Bosons with frustrated hopping on the stacked triangular lattice at fixed chemical potential: moment bootstrap

Each site of the infinite stacked triangular lattice (triangular layers directly above one another) holds any number of bosons, n = b†b. A site has 6 in-plane bonds and 2 interlayer bonds.
H = Σ_in-plane (b_i†b_j + h.c.) + ½ Σ_interlayer (b_i†b_j + h.c.) + 4 Σ n_i(n_i − 1) − 2 Σ n_i.
Bound e, the lowest energy per site over all particle numbers.

Bounds and proved ranges are rounded outwards (lower ends down, upper ends up). Gaps come from the rounded bounds.

For a first lower bound, dropping (b_i + b_j)†(b_i + b_j) ≥ 0 from every bond leaves 4n(n − 1) − 9n on each site. For n = 0, 1, 2, … this convex function starts 0, −9, −10, −3, 12, so e ≥ −10.

Trial states give the upper bounds −3.12 from a mean-field product with ⟨n⟩ = 1.00 and |⟨b⟩| = 0.87; −3.15 from a product of clusters of 3 sites.

The bootstrap works with the moments of a large periodic lattice's ground state, which stays a ground state when averaged over the space group, complex conjugation and the global phase. Let 1 be a neighbour of site 0 across an in-plane bond and 2 be a neighbour across an interlayer bond, and average over the choices. Then
e = −2⟨n⟩ + 4⟨b†²b²⟩ + 6⟨b₀†b₁⟩ + ⟨b₀†b₂⟩.
Minimizing this under constraints that the ground state obeys gives a lower bound. For any operators O, the matrix ⟨O†O′⟩ is positive (positivity), and ⟨[H, O]⟩ = 0 (stationarity). As no O can lower the energy, the matrix G(O, O′) = ½⟨O†[H, O′] + O′†[H, O]⟩ is positive too (stability). For example,
G(b, b) = 2⟨n⟩ − 8⟨b†²b²⟩ − 6⟨b₀†b₁⟩ − ⟨b₀†b₂⟩
G(b†, b†) = −2 + 14⟨n⟩ + 8⟨b†²b²⟩ + 6⟨b₀†b₁⟩ + ⟨b₀†b₂⟩
G(n, n) = −6⟨b₀†b₁⟩ − ⟨b₀†b₂⟩
G(b², b²) = −4⟨b†²b²⟩ − 16⟨b†³b³⟩ − 12⟨b₀†²b₀b₁⟩ − 2⟨b₀†²b₀b₂⟩
G(b†b², b†b²) = −6⟨b†²b²⟩ − 22⟨b†³b³⟩ − 8⟨b†⁴b⁴⟩ − 12⟨b₀†²b₀b₁⟩ − 2⟨b₀†²b₀b₂⟩ − 6⟨b₀†³b₀²b₁⟩ − ⟨b₀†³b₀²b₂⟩
G(b†², b†²) = 8 + 112⟨n⟩ + 100⟨b†²b²⟩ + 16⟨b†³b³⟩ + 24⟨b₀†b₁⟩ + 4⟨b₀†b₂⟩ + 12⟨b₀†²b₀b₁⟩ + 2⟨b₀†²b₀b₂⟩
G(b, b†b²) = −6⟨b†²b²⟩ − 8⟨b†³b³⟩ − 6⟨b₀†²b₀b₁⟩ − ⟨b₀†²b₀b₂⟩

The first rung is positivity for the operators 1, b₀², b₀³, and b, b† and n on site 0 and its 8 neighbours. Later rungs add stationarity and stability, which grow with the moments in use, and these groups of operators with their adjoints (not counting any that the first rung has):
hops (16 operators): b_i†b_j, n_j on bonds at site 0
cubics (82 operators): b_i, n_i b_i, n_i b_j, b_i†b_j² on the hops' bonds
pairs (33 operators): b_i², b_i b_j there
quartics (49 operators): b_i†²b_i², b_i†²b_i b_j, n_i n_j there
integers: ⟨O†(n₀ − m)(n₀ − m − 1)O′⟩ is positive, for m = 0…3 and O of degree 2 or less
Each dual certificate is checked in interval arithmetic. Its residual is controlled by a priori bounds ⟨b†ᵏbᵏ⟩ ≤ 2.2, 2.4, 2.9, 4.2, … for k = 1, 2, …, which follow from G(bᵏ, bᵏ) ≥ 0.

Each row keeps the earlier constraints. Where there was a choice, the first column shows the gap that each candidate would leave, and the best was taken. Gaps to −3.15 are relative to the size of the best trial state's hopping energy, which is 2.63.
gap if added | added | moments | largest matrix | e ≥ | gap | seconds (other candidates excluded)
– | first rung | 15 | 10 | −6.26 | 118% | 0.03
– | stationarity and stability | 27 | 10 | −6.26 | 118% | 0.02
hops 50%, cubics 60%, pairs 118%, quartics 100%, integers 108% | hops | 156 | 26 | −4.47 | 50% | 0.1
cubics 41%, pairs 49%, quartics 38%, integers 50% | quartics | 386 | 75 | −4.15 | 38% | 0.6
cubics 35%, pairs 38%, integers 37% | cubics | 1059 | 75 | −4.06 | 35% | 8
pairs 35%, integers 35% | integers | 1059 | 75 | −4.06 | 35% | 7
– | pairs | 1059 | 75 | −4.06 | 35% | 7
The last rung has 67 stationarity equations. Its gap is 52% without stability, 44% without hops, 41%* without quartics, 37% without cubics and still 35% without any one of stationarity, integers or pairs. An asterisk means that the solver stalled short of the optimum, and the entry is the best that was certified with those constraints or some of them.

Some optimal moments of the first and last rungs follow. They are uncertified, and quantities at an optimum use their unrounded values. Extremizing a moment on the last rung, with the energy held below the best trial state's, proves a range for it. A dash marks a first-rung moment that isn't in e, or a range that wasn't calculated.
moment | first rung | last rung | proved range
⟨n⟩ | 1.25 | 1.08 | 0.76 to 1.27
⟨b†²b²⟩ | 0.31 | 0.44 | 0.06 to 0.70
⟨b₀†b₁⟩ | −0.63 | −0.47 | −0.55 to −0.19
⟨b₀†b₂⟩ | −1.250 | −0.841 | –
⟨n₀n₁⟩ | – | 1.124 | –
⟨b†³b³⟩ | – | 0.051 | –
At the last optimum, G(b, b†b²)² ≤ G(b, b) G(b†b², b†b²) reads 0.571² ≤ 2.29 × 1.60. The bounds leave open whether the density is exactly 1. In all, −4.06 ≤ e ≤ −3.15. Fitted to the last rung's moments, the operator A ≈ b₀ + 0.37n₀b₀ + 0.38 Σ_in-plane b_j − 0.26 Σ_interlayer b_j − 0.0094n₀ Σ_in-plane b_j + 0.0096n₀ Σ_interlayer b_j + 0.35 Σ_in-plane n_j b_j − 0.046 Σ_interlayer n_j b_j has ⟨A†A⟩ = 0.00040 before rounding, against 1.1 for its first term alone, so its square is a nearly tight constraint.

With stationarity, stability, hops, quartics and cubics added, at other chemical potentials:
coefficient of Σ n | e ≥ | trial state's e | ⟨n⟩
2 | −0.76 | −0.28 | 0.15 to 0.78
0 | −2.16 | −1.40 | 0.47 to 1.07
−4 | −6.49 | −5.41 | 0.93 to 1.58
−6 | −9.44 | −8.18 | 1.19 to 1.84